From DQG towards DQG+T1+T2, one inequality at a time: ClNF, (5e, 4o)

The model geometry is Cs, with these bond lengths in Å: N–F 1.33; N–Cl 1.71. Angle: Cl–N–F 107°. H is the Coulomb Hamiltonian of 5 electrons in the 4 natural orbitals of a ²A″ CASSCF/cc-pVTZ solution, with 14 inner orbitals (12 a′, 2 a″) kept full. This finite model is defined by its integrals in double precision, and its lower bounds say nothing about the continuum.

Orbitals (Cs labels; main atomic weights):
1 (a″): π(N–Cl); Cl 3p 88%, N 2p 10%
2 (a′): σ(N–Cl); Cl 3p 50%, N 2p 46%
3 (a″): π*(N–F, N–Cl); N 2p 85%, Cl 3p 8%
4 (a′): σ*(N–Cl); Cl 3p 44%, N 2p 40%

The determinant Φ with occupations |2210⟩ and unpaired spins up lies at −613.3146 hartree. E is H's lowest doublet eigenvalue, in millihartree (mEh) from there, and −E will be called the correlation energy. Starting from the DQG lower bound, how much does each short violated inequality of type T1 or T2 buy?

Energy bounds are rounded outwards (lower ones down, upper ones up). The gaps and percentages that follow come from the printed numbers, and are rounded up where marked ≤.

⟨H⟩ is linear in the one- and two-electron density matrices (the moments), so its minimum under conditions that every state obeys is a lower bound, here certified in interval arithmetic. The minimizing moments are called the optimum. With annihilators a, occupations n = a†a and their total N, ⟨B†B⟩ ≥ 0 for any linear combination B of monomials aa (D), a†a† (Q) or a†a (G). For aaa (T1) or a†aa (T2), the three-electron terms cancel in ⟨B†B + BB†⟩ ≥ 0. With S_z = S = 1/2, the sum rules are ⟨X(N↑ − 3)⟩ = ⟨X(N↓ − 2)⟩ = ⟨XS₊⟩ = 0 for X = 1 or a†a.

Full CI (10 ²A″ functions) gives a state Ψ with the leading weights |2210⟩ 0.968, |2012⟩ 0.020, |1121⟩ 0.0079, |2111⟩ 0.0031, |1022⟩ 0.00048, |0212⟩ 0.00035 and occupations 1.991, 1.948, 1.008, 0.053. Ψ proves E ≤ −35.2509 and is numerically exact, so a lower bound's gap to that is its own slack. DQG gives E ≥ −35.563, a gap of 0.89% of the correlation energy, and DQG+T1+T2 gives E ≥ −35.2510 (≤ 0.00029%, in 0.1 s). Each step below finds a few monomials that expose a violation in the last optimum, imposes the condition on all their combinations (a small block of its matrix), and minimizes again. Progress is given as a share of the way from DQG to DQG+T1+T2. Moments are uncertified, and those of the DQG optimum include the occupations 1.990, 1.947, 1.009, 0.054.

Step 1. The optimum violates T1 on orbitals 1 [π(N–Cl)], 2 [σ(N–Cl)], 3 [π*(N–F, N–Cl)] and 4 [σ*(N–Cl)]. Take B₁ = a₂↓a₂↑a₁↓, B₂ = a₄↑a₃↓a₂↓ and B₃ = a₄↓a₃↓a₂↑ (braces are anticommutators).
rounded mean of | Ψ | DQG
{B₁†, B₁} = n₁↓n₂↑n₂↓ + (1−n₁↓)(1−n₂↑)(1−n₂↓) = 1 − n₁↓ − n₂↑ − n₂↓ + n₁↓n₂↑ + n₁↓n₂↓ + n₂↑n₂↓ | 0.96853 | 0.96794
{B₂†, B₂} = n₂↓n₃↓n₄↑ + (1−n₂↓)(1−n₃↓)(1−n₄↑) | 0.00492 | 0.00512
{B₃†, B₃} = n₂↑n₃↓n₄↓ + (1−n₂↑)(1−n₃↓)(1−n₄↓) | 0.00392 | 0.00412
{B₁†, B₂} = [n₂↓ + (1−n₂↓)]a†₁↓a†₂↑a₄↑a₃↓ = a†₁↓a†₂↑a₄↑a₃↓ | −0.06638 | −0.06943
{B₁†, B₃} = −[n₂↑ + (1−n₂↑)]a†₁↓a†₂↓a₄↓a₃↓ = −a†₁↓a†₂↓a₄↓a₃↓ | 0.05607 | 0.05951
{B₂†, B₃} = [n₃↓ + (1−n₃↓)]a†₂↓a†₄↑a₄↓a₂↑ = a†₂↓a†₄↑a₄↓a₂↑ | −0.00334 | −0.00354
For B = B₁ + 8B₂ − 6B₃, the last column gives ⟨B†B + BB†⟩ = 0.96794 + 64×0.00512 + 36×0.00412 − 16×0.06943 − 12×0.05951 + 96×0.00354 = −0.04122, against 0.01025 in Ψ. Then E ≥ −35.435, up by 0.128, and 41% of the way.

Step 2. The optimum violates T1 on orbitals 1 [π(N–Cl)], 2 [σ(N–Cl)] and 4 [σ*(N–Cl)]. Take B₁ = a₂↓a₂↑a₁↓ and B₂ = a₄↓a₄↑a₁↓.
rounded mean of | Ψ | after step 1
{B₁†, B₁} = n₁↓n₂↑n₂↓ + (1−n₁↓)(1−n₂↑)(1−n₂↓) = 1 − n₁↓ − n₂↑ − n₂↓ + n₁↓n₂↑ + n₁↓n₂↓ + n₂↑n₂↓ | 0.9685 | 0.9686
{B₂†, B₂} = n₁↓n₄↑n₄↓ + (1−n₁↓)(1−n₄↑)(1−n₄↓) | 0.0201 | 0.0198
{B₁†, B₂} = [n₁↓ + (1−n₁↓)]a†₂↑a†₂↓a₄↓a₄↑ = a†₂↑a†₂↓a₄↓a₄↑ | −0.1393 | −0.1399
In the last column the cross term's size exceeds the Cauchy–Schwarz limit √(0.9686×0.0198) = 0.1385. For B = B₁ + 7B₂, ⟨B†B + BB†⟩ = 0.9686 + 49×0.0198 − 14×0.1399 = −0.0198, against 0.0032 in Ψ. Then E ≥ −35.405, up by 0.030, and 51% of the way.

Step 3. The optimum violates T1 on orbitals 1 [π(N–Cl)], 2 [σ(N–Cl)] and 4 [σ*(N–Cl)]. Take B₁ = a₂↓a₂↑a₁↓, B₂ = a₄↓a₄↑a₁↓ and B₃ = a₄↑a₂↓a₁↓.
rounded mean of | Ψ | after step 2
{B₁†, B₁} = n₁↓n₂↑n₂↓ + (1−n₁↓)(1−n₂↑)(1−n₂↓) = 1 − n₁↓ − n₂↑ − n₂↓ + n₁↓n₂↑ + n₁↓n₂↓ + n₂↑n₂↓ | 0.96853 | 0.96807
{B₂†, B₂} = n₁↓n₄↑n₄↓ + (1−n₁↓)(1−n₄↑)(1−n₄↓) | 0.02008 | 0.02014
{B₃†, B₃} = n₁↓n₂↓n₄↑ + (1−n₁↓)(1−n₂↓)(1−n₄↑) | 0.00392 | 0.00427
{B₁†, B₂} = [n₁↓ + (1−n₁↓)]a†₂↑a†₂↓a₄↓a₄↑ = a†₂↑a†₂↓a₄↓a₄↑ | −0.13927 | −0.13962
{B₁†, B₃} = −[n₁↓n₂↓ − (1−n₁↓)(1−n₂↓)]a†₂↑a₄↑ = (1 − n₁↓ − n₂↓)a†₂↑a₄↑ | 0.02551 | 0.02552
{B₂†, B₃} = −[n₁↓n₄↑ − (1−n₁↓)(1−n₄↑)]a†₄↓a₂↓ = (1 − n₁↓ − n₄↑)a†₄↓a₂↓ | −0.00325 | −0.00245
For B = B₁ + 7B₂ − 2B₃, the last column gives ⟨B†B + BB†⟩ = 0.96807 + 49×0.02014 + 4×0.00427 − 14×0.13962 − 4×0.02552 + 28×0.00245 = −0.01615, against 0.00731 in Ψ. Then E ≥ −35.376, up by 0.029, and 60% of the way.

Step 4. The optimum violates T1 on orbitals 1 [π(N–Cl)], 2 [σ(N–Cl)], 3 [π*(N–F, N–Cl)] and 4 [σ*(N–Cl)]. Take B₁ = a₄↓a₄↑a₃↓, B₂ = a₄↑a₃↓a₂↓ and B₃ = a₄↑a₂↓a₁↓.
rounded mean of | Ψ | after step 3
{B₁†, B₁} = n₃↓n₄↑n₄↓ + (1−n₃↓)(1−n₄↑)(1−n₄↓) = 1 − n₃↓ − n₄↑ − n₄↓ + n₃↓n₄↑ + n₃↓n₄↓ + n₄↑n₄↓ | 0.96853 | 0.96821
{B₂†, B₂} = n₂↓n₃↓n₄↑ + (1−n₂↓)(1−n₃↓)(1−n₄↑) | 0.00492 | 0.00507
{B₃†, B₃} = n₁↓n₂↓n₄↑ + (1−n₁↓)(1−n₂↓)(1−n₄↑) | 0.00392 | 0.00402
{B₁†, B₂} = [n₃↓n₄↑ − (1−n₃↓)(1−n₄↑)]a†₄↓a₂↓ = −(1 − n₃↓ − n₄↑)a†₄↓a₂↓ | −0.01901 | −0.01599
{B₁†, B₃} = −[n₄↑ + (1−n₄↑)]a†₃↓a†₄↓a₂↓a₁↓ = −a†₃↓a†₄↓a₂↓a₁↓ | 0.05607 | 0.05706
{B₂†, B₃} = −[n₂↓n₄↑ − (1−n₂↓)(1−n₄↑)]a†₃↓a₁↓ = (1 − n₂↓ − n₄↑)a†₃↓a₁↓ | −0.00285 | −0.00304
For B = B₁ − 7B₂ − 17B₃, the last column gives ⟨B†B + BB†⟩ = 0.96821 + 49×0.00507 + 289×0.00402 + 14×0.01599 − 34×0.05706 − 238×0.00304 = −0.06128, against 0.02395 in Ψ. Then E ≥ −35.371, up by 0.005, and 62% of the way.

Step 5. The optimum violates T1 on orbitals 1 [π(N–Cl)], 2 [σ(N–Cl)], 3 [π*(N–F, N–Cl)] and 4 [σ*(N–Cl)]. Take B₁ = a₂↓a₂↑a₁↓, B₂ = a₄↓a₄↑a₁↓, B₃ = a₄↓a₂↑a₁↓ and B₄ = a₄↓a₃↓a₂↑.
rounded mean of | Ψ | after step 4
{B₁†, B₁} = n₁↓n₂↑n₂↓ + (1−n₁↓)(1−n₂↑)(1−n₂↓) = 1 − n₁↓ − n₂↑ − n₂↓ + n₁↓n₂↑ + n₁↓n₂↓ + n₂↑n₂↓ | 0.96853 | 0.96827
{B₂†, B₂} = n₁↓n₄↑n₄↓ + (1−n₁↓)(1−n₄↑)(1−n₄↓) | 0.02008 | 0.02032
{B₃†, B₃} = n₁↓n₂↑n₄↓ + (1−n₁↓)(1−n₂↑)(1−n₄↓) | 0.00492 | 0.00501
{B₄†, B₄} = n₂↑n₃↓n₄↓ + (1−n₂↑)(1−n₃↓)(1−n₄↓) | 0.00392 | 0.00408
{B₁†, B₂} = [n₁↓ + (1−n₁↓)]a†₂↑a†₂↓a₄↓a₄↑ = a†₂↑a†₂↓a₄↓a₄↑ | −0.13927 | −0.13989
{B₁†, B₃} = [n₁↓n₂↑ − (1−n₁↓)(1−n₂↑)]a†₂↓a₄↓ = −(1 − n₁↓ − n₂↑)a†₂↓a₄↓ | 0.01901 | 0.01749
{B₁†, B₄} = −[n₂↑ + (1−n₂↑)]a†₁↓a†₂↓a₄↓a₃↓ = −a†₁↓a†₂↓a₄↓a₃↓ | 0.05607 | 0.05727
{B₂†, B₃} = [n₁↓n₄↓ − (1−n₁↓)(1−n₄↓)]a†₄↑a₂↑ = −(1 − n₁↓ − n₄↓)a†₄↑a₂↑ | −0.00323 | −0.00326
{B₂†, B₄} = [n₄↓ + (1−n₄↓)]a†₁↓a†₄↑a₃↓a₂↑ = a†₁↓a†₄↑a₃↓a₂↑ | −0.00825 | −0.00811
{B₃†, B₄} = −[n₂↑n₄↓ − (1−n₂↑)(1−n₄↓)]a†₁↓a₃↓ = (1 − n₂↑ − n₄↓)a†₁↓a₃↓ | 0.00285 | 0.00286
For B = B₁ + 5B₂ + 2B₃ − 5B₄, the last column gives ⟨B†B + BB†⟩ = 0.96827 + 25×0.02032 + 4×0.00501 + 25×0.00408 − 10×0.13989 + 4×0.01749 − 10×0.05727 − 20×0.00326 + 50×0.00811 − 20×0.00286 = −0.02023, against 0.00175 in Ψ. Then E ≥ −35.321, up by 0.050, and 78% of the way.

Step 6. The optimum violates T1 on orbitals 1 [π(N–Cl)], 2 [σ(N–Cl)], 3 [π*(N–F, N–Cl)] and 4 [σ*(N–Cl)]. Take B₁ = a₂↓a₂↑a₁↓, B₂ = a₄↓a₄↑a₁↓ and B₃ = a₄↑a₃↓a₂↓.
rounded mean of | Ψ | after step 5
{B₁†, B₁} = n₁↓n₂↑n₂↓ + (1−n₁↓)(1−n₂↑)(1−n₂↓) = 1 − n₁↓ − n₂↑ − n₂↓ + n₁↓n₂↑ + n₁↓n₂↓ + n₂↑n₂↓ | 0.96853 | 0.96840
{B₂†, B₂} = n₁↓n₄↑n₄↓ + (1−n₁↓)(1−n₄↑)(1−n₄↓) | 0.02008 | 0.02034
{B₃†, B₃} = n₂↓n₃↓n₄↑ + (1−n₂↓)(1−n₃↓)(1−n₄↑) | 0.00492 | 0.00512
{B₁†, B₂} = [n₁↓ + (1−n₁↓)]a†₂↑a†₂↓a₄↓a₄↑ = a†₂↑a†₂↓a₄↓a₄↑ | −0.13927 | −0.13975
{B₁†, B₃} = [n₂↓ + (1−n₂↓)]a†₁↓a†₂↑a₄↑a₃↓ = a†₁↓a†₂↑a₄↑a₃↓ | −0.06638 | −0.06743
{B₂†, B₃} = −[n₄↑ + (1−n₄↑)]a†₁↓a†₄↓a₃↓a₂↓ = −a†₁↓a†₄↓a₃↓a₂↓ | 0.00940 | 0.00918
For B = B₁ + 5B₂ + 4B₃, the last column gives ⟨B†B + BB†⟩ = 0.96840 + 25×0.02034 + 16×0.00512 − 10×0.13975 − 8×0.06743 + 40×0.00918 = −0.01092, against 0.00151 in Ψ. Then E ≥ −35.308, up by 0.013, and 82% of the way.

Step 7. The optimum violates T1 on orbitals 1 [π(N–Cl)], 2 [σ(N–Cl)], 3 [π*(N–F, N–Cl)] and 4 [σ*(N–Cl)]. Take B₁ = a₂↓a₂↑a₁↓, B₂ = a₄↓a₄↑a₃↓, B₃ = a₄↓a₄↑a₁↓ and B₄ = a₄↑a₂↓a₁↓, with {B₁†, B₂} = 0.
rounded mean of | Ψ | after step 6
{B₁†, B₁} = n₁↓n₂↑n₂↓ + (1−n₁↓)(1−n₂↑)(1−n₂↓) = 1 − n₁↓ − n₂↑ − n₂↓ + n₁↓n₂↑ + n₁↓n₂↓ + n₂↑n₂↓ | 0.96853 | 0.96842
{B₂†, B₂} = n₃↓n₄↑n₄↓ + (1−n₃↓)(1−n₄↑)(1−n₄↓) | 0.96853 | 0.96837
{B₃†, B₃} = n₁↓n₄↑n₄↓ + (1−n₁↓)(1−n₄↑)(1−n₄↓) | 0.02008 | 0.02032
{B₄†, B₄} = n₁↓n₂↓n₄↑ + (1−n₁↓)(1−n₂↓)(1−n₄↑) | 0.00392 | 0.00394
{B₁†, B₃} = [n₁↓ + (1−n₁↓)]a†₂↑a†₂↓a₄↓a₄↑ = a†₂↑a†₂↓a₄↓a₄↑ | −0.13927 | −0.13972
{B₁†, B₄} = −[n₁↓n₂↓ − (1−n₁↓)(1−n₂↓)]a†₂↑a₄↑ = (1 − n₁↓ − n₂↓)a†₂↑a₄↑ | 0.02551 | 0.02567
{B₂†, B₃} = [n₄↑n₄↓ − (1−n₄↑)(1−n₄↓)]a†₃↓a₁↓ = −(1 − n₄↑ − n₄↓)a†₃↓a₁↓ | 0.00719 | 0.00507
{B₂†, B₄} = −[n₄↑ + (1−n₄↑)]a†₃↓a†₄↓a₂↓a₁↓ = −a†₃↓a†₄↓a₂↓a₁↓ | 0.05607 | 0.05542
{B₃†, B₄} = −[n₁↓n₄↑ − (1−n₁↓)(1−n₄↑)]a†₄↓a₂↓ = (1 − n₁↓ − n₄↑)a†₄↓a₂↓ | −0.00325 | −0.00297
For B = 3B₁ + B₂ + 16B₃ − 17B₄, the last column gives ⟨B†B + BB†⟩ = 9×0.96842 + 0.96837 + 256×0.02032 + 289×0.00394 − 96×0.13972 − 102×0.02567 + 32×0.00507 − 34×0.05542 + 544×0.00297 = −0.11309, against 0.07842 in Ψ. Then E ≥ −35.283, up by 0.025, and 90% of the way.

Step 8. The optimum violates T1 on orbitals 1 [π(N–Cl)], 2 [σ(N–Cl)] and 4 [σ*(N–Cl)]. Take B₁ = a₂↓a₁↓a₁↑ and B₂ = a₄↓a₄↑a₂↓.
rounded mean of | Ψ | after step 7
{B₁†, B₁} = n₁↑n₁↓n₂↓ + (1−n₁↑)(1−n₁↓)(1−n₂↓) = 1 − n₁↑ − n₁↓ − n₂↓ + n₁↑n₁↓ + n₁↑n₂↓ + n₁↓n₂↓ | 0.96867 | 0.96850
{B₂†, B₂} = n₂↓n₄↑n₄↓ + (1−n₂↓)(1−n₄↑)(1−n₄↓) | 0.00039 | 0.00015
{B₁†, B₂} = [n₂↓ + (1−n₂↓)]a†₁↑a†₁↓a₄↓a₄↑ = a†₁↑a†₁↓a₄↓a₄↑ | −0.01833 | −0.01813
In the last column the cross term's size exceeds the Cauchy–Schwarz limit √(0.96850×0.00015) = 0.01205. For B = B₁ + 37B₂, ⟨B†B + BB†⟩ = 0.96850 + 1369×0.00015 − 74×0.01813 = −0.16777, against 0.14616 in Ψ. Then E ≥ −35.263, up by 0.020, and 96% of the way.

Some later steps, taken in the same way:
step | type | the block's lowest eigenvalue | E ≥ | of the way | gap over −E
10 | T1 | −0.00015 | −35.253 | 99.4% | 0.0060%
12 | T1 | −0.000003 | −35.252 | 99.7% | 0.0031%

At step 10, withdrawing the block of step 1, 2, 3, 4, 5, 6, 7 or 8 would cost 0.050, under 0.001, under 0.001, under 0.001, 0.053, 0.001, 0.034 or under 0.001 mEh. After step 12 the search finds nothing more to add.